Casimir inequalities for a spin-(½, 3/2, ½) Heisenberg strip with three sites, two squares and seven pentagons per cell

Each cell n ∈ ℤ has spins aₙ, bₙ and cₙ of lengths ½, 3/2 and ½ (ħ = 1), and

H = Σₙ [aₙ·bₙ + aₙ·cₙ + aₙ·bₙ₊₁ + bₙ·cₙ₊₁ + cₙ·cₙ₊₁ + cₙ·aₙ₊₂].

Bound the ground-state energy per cell, e, in exact rationals by adding angular momenta.

Bounds and percentage ranges are rounded outwards (lower ends down, upper ends up), but a fraction's decimal after ≈ is rounded to the nearest. The gap and percentages come from the printed bounds.

Averaged over n, let x = ⟨aₙ·bₙ⟩, y = ⟨aₙ·cₙ⟩, z = ⟨aₙ·bₙ₊₁⟩, u = ⟨bₙ·cₙ₊₁⟩, v = ⟨cₙ·cₙ₊₁⟩ and w = ⟨cₙ·aₙ₊₂⟩, so that e = x + y + z + u + v + w. A block here is two groups of spins, with one coupling inside each and one between them. The pairs in a group of total length A add up to [A(A + 1) − Σs(s + 1)]/2, and groups of lengths A ≥ B have a scalar product in [−B(A + 1), AB]. A block's lowest level is a linear inequality on the means, and a linear program combines these.

Single bonds give x ≥ −5/4, y ≥ −3/4, z ≥ −5/4, u ≥ −5/4, v ≥ −3/4 and w ≥ −3/4, so e ≥ −5/4 − 3/4 − 5/4 − 5/4 − 3/4 − 3/4 = −6.

Blocks of three spins:
- a₃·(c₁ + b₃) ≥ −½×(2 + 1), so x + w ≥ −3/2 (the last optimum had −2).
- a₁·(c₁ + b₂) ≥ −½×(2 + 1), so y + z ≥ −3/2 (was −2).
- c₂·(b₁ + c₁) ≥ −½×(2 + 1), so u + v ≥ −3/2 (was −2).
Then e = (x + w) + (y + z) + (u + v) ≥ −3/2 − 3/2 − 3/2 = −9/2 = −4.5. An optimal point is x = −1, y = −1/2, z = −1, u = −1, v = −1/2, w = −1/2.

Blocks of four spins:
- a₃·(c₁ + b₃ + b₄) ≥ −½×(7/2 + 1), so x + z + w ≥ −9/4 (was −5/2).
- c₂·(b₁ + c₁ + a₂) ≥ −½×(5/2 + 1), so y + u + v ≥ −7/4 (was −2).
Then e = (x + z + w) + (y + u + v) ≥ −9/4 − 7/4 = −4. An optimal point is x = −11/12, y = −5/12, z = −11/12, u = −11/12, v = −5/12, w = −5/12. Such blocks of five or six gain nothing in x, y, z, u, v and w alone.

Bring in the uncoupled p = ⟨bₙ·cₙ⟩ and q = ⟨bₙ·bₙ₊₁⟩, which must cancel in the end:
- a₃·(c₁ + b₃ + c₃ + b₄) ≥ −½×(4 + 1), so x + y + z + w ≥ −5/2 (was −8/3).
- With b₁ + b₂ of length 0, 1, 2 or 3, 6 a₁·(b₁ + b₂) + b₁·b₂ is at least 0 − 15/4 = −15/4, −6 − 11/4 = −35/4, −9 − 3/4 = −39/4 or −12 + 9/4 = −39/4, so 6x + 6z + q ≥ −39/4.
- c₂·(b₁ + c₁ + a₂ + a₄) ≥ −½×(3 + 1), so y + u + v + w ≥ −2 (was −13/6).
- c₂·(b₁ + c₁ + a₂ + c₃ + a₄) ≥ −½×(7/2 + 1), so y + u + 2v + w ≥ −9/4 (was −31/12).
- With b₁ + c₁ of length 1 or 2, 4 c₂·(b₁ + c₁) + b₁·c₁ is at least −4 − 5/4 = −21/4 or −6 + 3/4 = −21/4, so 4u + 4v + p ≥ −21/4.
- With b₁ + c₂ of length 1 or 2, −4 b₂·(b₁ + c₂) + 3 b₁·c₂ is at least −6 − 15/4 = −39/4 or −12 + 9/4 = −39/4, so 3u − 4p − 4q ≥ −39/4.
Then e = (19/43)(x + y + z + w) + (4/43)(6x + 6z + q) + (21/43)(y + u + v + w) + (3/43)(y + u + 2v + w) + (4/43)(4u + 4v + p) + (1/43)(3u − 4p − 4q) ≥ −95/86 − 39/43 − 42/43 − 27/172 − 21/43 − 39/172 = −166/43 ≈ −3.8605. An optimal point is x = −167/172, y = −67/172, z = −153/172, u = −191/172, v = −1/4, w = −1/4, p = 33/172, q = 243/172.

All two-group blocks of up to six among nine consecutive spins (ordered a₁, b₁, c₁, a₂, …), with 24 unknowns, give e ≥ −3.4300 from 20 inequalities, a separate certificate that is not printed. The uncoupled p and q were picked with hindsight, by trying subsets of the means in this program's certificate.

From above, take products of blocks in which two groups at full length are coupled to their least total spin. The projection theorem gives the moments, and a bond between blocks has their product. Periods of 1, 2 and 3 cells were searched.
- Single spins, repeated every two cells: point a₁, c₁, a₂ up and b₁, b₂, c₂ down. Then x = −3/4, y = (1/4 − 1/4)/2 = 0, z = −3/4, u = (3/4 − 3/4)/2 = 0, v = −1/4 and w = (1/4 − 1/4)/2 = 0, so e ≤ −7/4 = −1.75.
- Pairs, repeated every cell: couple b₁ with c₂ to total spin 1, pointing down, so that ⟨b₁·c₂⟩ = −5/4, ⟨bᶻ₁⟩ = −5/4 and ⟨cᶻ₂⟩ = 1/4; point a₁ up. Then x = −5/8, y = 1/8, z = −5/8, u = −5/4, v = 1/16 and w = 1/8, so e ≤ −35/16 = −2.1875.
- Up to four spins, repeated every cell: couple b₁ with a₁ + c₂ (spin 1) to total spin ½, pointing up, so that, for example, ⟨a₁·b₁⟩ = −5/4, ⟨bᶻ₁⟩ = 5/6 and ⟨aᶻ₁⟩ = −1/6. Then x = −5/4, y = 1/36, z = −5/36, u = −5/4, v = 1/36 and w = 1/36, so e ≤ −23/9 ≈ −2.5556.

Numerically, locally translation-invariant density matrices on 9 spins certify e ≥ −3.285 (2 s for the best cluster tried), and a matrix-product state of bond dimension 32 certifies e ≤ −3.040 (1 s). The gap between the rational bounds −3.4300 (from all two-group blocks) and −23/9 is 0.874, about 29% of |e| ≈ 3.040. By the numerical bounds, the rational lower bound's own error is 16 to 45% of that gap.

The matrix-product state has x = −0.847, y = −0.055, z = −0.856, u = −1.153, v = −0.049, w = −0.080, p = −0.019 and q = 0.902 (uncertified). Its excess over −166/43, which includes its own error, is the sum of each inequality's slack times its multiplier:

inequality | slack | multiplier | product
x + y + z + w ≥ −5/2 | 0.662 | 19/43 | 0.293
6x + 6z + q ≥ −39/4 | 0.434 | 4/43 | 0.040
y + u + v + w ≥ −2 | 0.663 | 21/43 | 0.324
y + u + 2v + w ≥ −9/4 | 0.864 | 3/43 | 0.060
4u + 4v + p ≥ −21/4 | 0.423 | 4/43 | 0.039
3u − 4p − 4q ≥ −39/4 | 2.759 | 1/43 | 0.064

These products, from the rounded means, add up to 0.820.

With coupling J on the w bonds, e = x + y + z + u + v + Jw. Keep to coupled pairs. Other blocks then matter too:
- a₁·(b₁ + b₂) ≥ −½×(3 + 1), so x + z ≥ −2.

J | optimal x, y, z, u, v, w | e ≥
0 to 2 | −5/4, −1/4, −3/4, −5/4, −1/4, −1/4 | −15/4 − (1/4)J
2 to 4 | −3/4, −1/4, −3/4, −3/4, −1/4, −3/4 | −11/4 − (3/4)J